Quantum Max Cut on a graph with 7 vertices and 12 edges

On 7 qubits, hᵢⱼ = (1 − SWAPᵢⱼ)/2 projects on a singlet. Bound the top eigenvalue λ of Σ hᵢⱼ over the 12 edges 1–2, 1–7, 2–3, 2–5, 3–4, 3–5, 4–5, 4–6, 4–7, 5–6, 5–7, 6–7.

Bounds are rounded outwards (lower ones down, upper ones up). Percentages come from the printed bounds, and the share of λ that the matching achieves is rounded down.

Any state's score bounds λ from below. A maximum cut, {1,3,5,6} | {2,4,7}, misses 3–5, 4–7, 5–6, and scores 9/2 as a product state. Singlets on the matching 1–2, 3–5, 4–6 leave 1/4 on the other edges, and score 3 + 9/4 = 5.25.

From above, a star of d edges has Σh ≤ (d+1)/2, so the positive parts of 2⟨h⟩ − 1 form a fractional matching. Its dual, yᵢ + yⱼ ≥ 1 with y = 1/2 on every vertex, gives λ ≤ (12 + 3.5)/2 = 7.75.

Squares of Hermitian operators are nonnegative, and expand by h² = h and {hᵢⱼ, hᵢₖ} = (hᵢⱼ + hᵢₖ − hⱼₖ)/2.
  (6 − 3h₁₂ − 5h₁₇)² = 36 − 19.5h₁₂ − 27.5h₁₇ − 7.5h₂₇, weight 8
  (7 − 3h₁₂ − 4(h₂₃ + h₂₅))² = 49 − 21h₁₂ − 26(h₂₃ + h₂₅) − 6(h₁₃ + h₁₅) − 8h₃₅, weight 3
  (9 − 4(h₃₄ + h₄₅ + h₄₆ + h₄₇))² = 81 − 32(h₃₄ + h₄₅ + h₄₆ + h₄₇) − 8(h₃₅ + h₃₆ + h₃₇ + h₅₆ + h₅₇ + h₆₇), weight 7
  (3 − 2(h₂₃ + h₂₅ + h₃₅))² = 9 − 6(h₂₃ + h₂₅ + h₃₅), weight 24
  (3 − 2(h₅₆ + h₅₇ + h₆₇))² = 9 − 6(h₅₆ + h₅₇ + h₆₇), weight 28
The weighted sum is ≥ 0, with constant 8×36 + 3×49 + 7×81 + 24×9 + 28×9 = 1470. Dropping non-edges, each coefficient of −h should reach 224:
  1–2: 8×19.5 + 3×21 = 219, short by 5
  1–7: 8×27.5 = 220, short by 4
  2–3: 3×26 + 24×6 = 222, short by 2
  2–5: 3×26 + 24×6 = 222, short by 2
  3–4: 7×32 = 224
  3–5: 3×8 + 7×8 + 24×6 = 224
  4–5: 7×32 = 224
  4–6: 7×32 = 224
  4–7: 7×32 = 224
  5–6: 7×8 + 28×6 = 224
  5–7: 7×8 + 28×6 = 224
  6–7: 7×8 + 28×6 = 224
Since h ≤ 1, λ ≤ (1470 + 13)/224 < 6.6206.

Diagonalization certifies 6.11314 ≤ λ ≤ 6.11315. Measured from the lower end, the stars are 27% off and these squares 8.3%. At level k of a hierarchy, a semidefinite program finds the best sum of squares of degree-k polynomials in Paulis or swaps:
  Pauli level 1 (21 moments): λ ≤ 7.7796, 27% off
  swap level 1 (126 moments): λ ≤ 6.2515, 2.3% off
  Pauli level 2 (126 moments): λ ≤ 6.1688, 0.91% off
  swap level 2 (231 moments, 1 s): λ ≤ 6.11315, <0.001% off

Uncertified ⟨h⟩ at swap level 1 (in brackets, the top eigenstate): 0.69 (0.72) on 1–2, 0.74 (0.72) on 1–7, 0.44 (0.33) on 2–3, 0.64 (0.71) on 2–5, 0.77 (0.78) on 3–4, 0.35 (0.32) on 3–5, 0.23 (0.26) on 4–5, 0.62 (0.67) on 4–6, 0.34 (0.30) on 4–7, 0.45 (0.33) on 5–6, 0.60 (0.72) on 5–7, 0.37 (0.26) on 6–7. The relaxation puts 7.674 on the 21 pairs within {1…7}, where a total spin ≥ 1/2 allows (7 − 1)(7 + 3)/8 = 7.5. That constraint alone gives 6.1808, closing 51% of the gap.

Total spin 7/2 scores 0. For each lower total spin S, the top eigenvalue, and its bound from swap level 1 with ⟨hS²⟩ = S(S+1)⟨h⟩ imposed:
  S = 5/2, irrep [6,1], dimension 7 − 1 = 6: 3.088; bound 3.088
  S = 3/2, irrep [5,2], dimension 21 − 7 = 14: 4.903; bound 5.001
  S = 1/2, irrep [4,3], dimension 35 − 21 = 14: 6.113; bound 6.168
Only S = 1/2 has a bound reaching λ.

By the printed squares alone, the matching achieves 5.25/6.6206 ≥ 79.2% of λ.